Anharmonic zero-point energy of singlet CI₂

In dimensionless normal coordinates q ∈ ℝ³, without rotational and Coriolis terms, model singlet CI₂ by H = Σωᵢ(pᵢ² + qᵢ²)/2 + V₃ + V₄ + 0.005Σqᵢ⁶, with pᵢ = −i∂ᵢ. In cm⁻¹, ω₁ = 577 (C–I stretch), ω₂ = 494 (C–I stretch) and ω₃ = 130 (bend), and

V₃ = −77q₁²q₂ − 12q₁²q₃ − 4.2q₂³ − 13q₂²q₃ − 1.9q₃³,
V₄ = 1.5q₁⁴ + 7.9q₁²q₂² + 4.3q₁²q₂q₃ − 0.73q₁²q₃² − 0.56q₂⁴ + 0.45q₂²q₃² + 0.073q₃⁴.

These are the leading terms, rounded, of a fit to B3LYP/def2-TZVPP gradients, and the sextic wall is added by hand. Bound the lowest eigenvalue E. All claims are about this model, not about experiment.

Bounds, including any figure marked "at least", are rounded outwards (lower ones down, upper ones up), and the threshold for t is rounded up. Widths and percentages come from the printed numbers.

The wall is needed. Without it, the potential along q = t(0, 1, 0) is 247t² − 4.2t³ − 0.56t⁴, negative beyond t = 17.6, so a wave packet moved out there has arbitrarily low energy.

The harmonic ground state has energy 600.5, plus ¾(1.5 − 0.56 + 0.073) + ¼(7.9 − 0.73 + 0.45) = 2.66475 from V₄ and 0.028125 from the wall. So E ≤ 603.192875. At second order, V₃'s mean slopes lower this by 44.8²/988 + 15.35²/260 = 2.938, and its three-quantum states by 0.981 (0.899 from q₁²q₂). The result, 599.274, is no bound.

For polynomials Wᵢ(q), ‖(∂ᵢ + Wᵢ)ψ‖² ≥ 0 says that pᵢ² ≥ ∂ᵢWᵢ − Wᵢ². So E ≥ L if the potential plus Σωᵢ(∂ᵢWᵢ − Wᵢ²)/2 − L is a sum of squares. A semidefinite program finds W and Gram matrices of sizes 13 and 7, which are then made exact and checked. The slack is the distance from L to the best upper bound, 599.348, relative to the 3.84 by which the harmonic state lies above that.

terms in Wᵢ | coefficients | L | slack | time
linear | 7 | 486.6 | 2940% | 100 ms
linear, and qᵢ², qᵢ³ | 12 | 531.9 | 1760% | 80 ms
any quadratic (without qᵢ³) | 17 | 588.3 | 288% | 100 ms
cubic in qᵢ and one other mode | 30 | 598.41 | 24% | 100 ms
any cubic | 33 | 598.52 | 22% | 100 ms

Ritz's method gives E ≤ 600.28 with up to 2 quanta (10 states), 599.351 with up to 4 quanta (35 states) and 599.348 with up to 6 quanta (84 states). Up to 14 quanta change none of these digits.

The last certificate's largest terms are

W₁ ≈ 1.003q₁ − 0.104q₁q₂ − 0.024q₁q₃ + 0.002q₁q₂² + 0.001q₁³
W₂ ≈ q₂ − 0.069 − 0.032q₁² − 0.026q₂q₃ − 0.008q₂²
W₃ ≈ 0.997q₃ − 0.117 − 0.015q₃² + 0.014q₁² + 0.007q₂q₃

To first order, −77q₁²q₂ calls for 2·(−77)/1648 = −0.093 as the coefficient of q₁q₂ in W₁; the optimum has −0.10. The dual program is a relaxation: it minimizes the energy over moments of q that obey just these inequalities. The next table gives the fall in L when one Wᵢ alone is kept linear, and uncertified moments for linear W / cubic W / the best Ritz state.

mode | loss | ⟨q⟩ | ⟨q²⟩ | ⟨q⁴⟩
1 (577) | 24 | 0 | 0.620 / 0.505 / 0.504 | 21.09 / 0.51 / 0.76
2 (494) | 34 | 0.040 / 0.091 / 0.090 | 0.631 / 0.512 / 0.511 | 35.02 / 0.67 / 0.79
3 (130) | 2.4 | 0.022 / 0.118 / 0.118 | 0.565 / 0.518 / 0.517 | 16.11 / 0.80 / 0.80

Of the first row's slack, the second row (one-mode terms) removes 40%, and the fourth (those and pairs of modes) 99.17%. For this model of singlet CI₂, 598.52 ≤ E ≤ 599.348, a width of 0.14% of E. The harmonic value 600.5 is too high by at least 1.1, and the second-order one is not excluded. With the wall raised from 0.005, the same methods give [598.90, 599.41] (width 0.51) at 0.015 and [599.29, 599.62] (width 0.33) at 0.05.

Gaps and ratios use the printed bounds unless stated. Intermediate decimals and uncertified values are each rounded from full precision. The final lower bound is the row 'any cubic', and needs its whole certificate, not just the terms printed.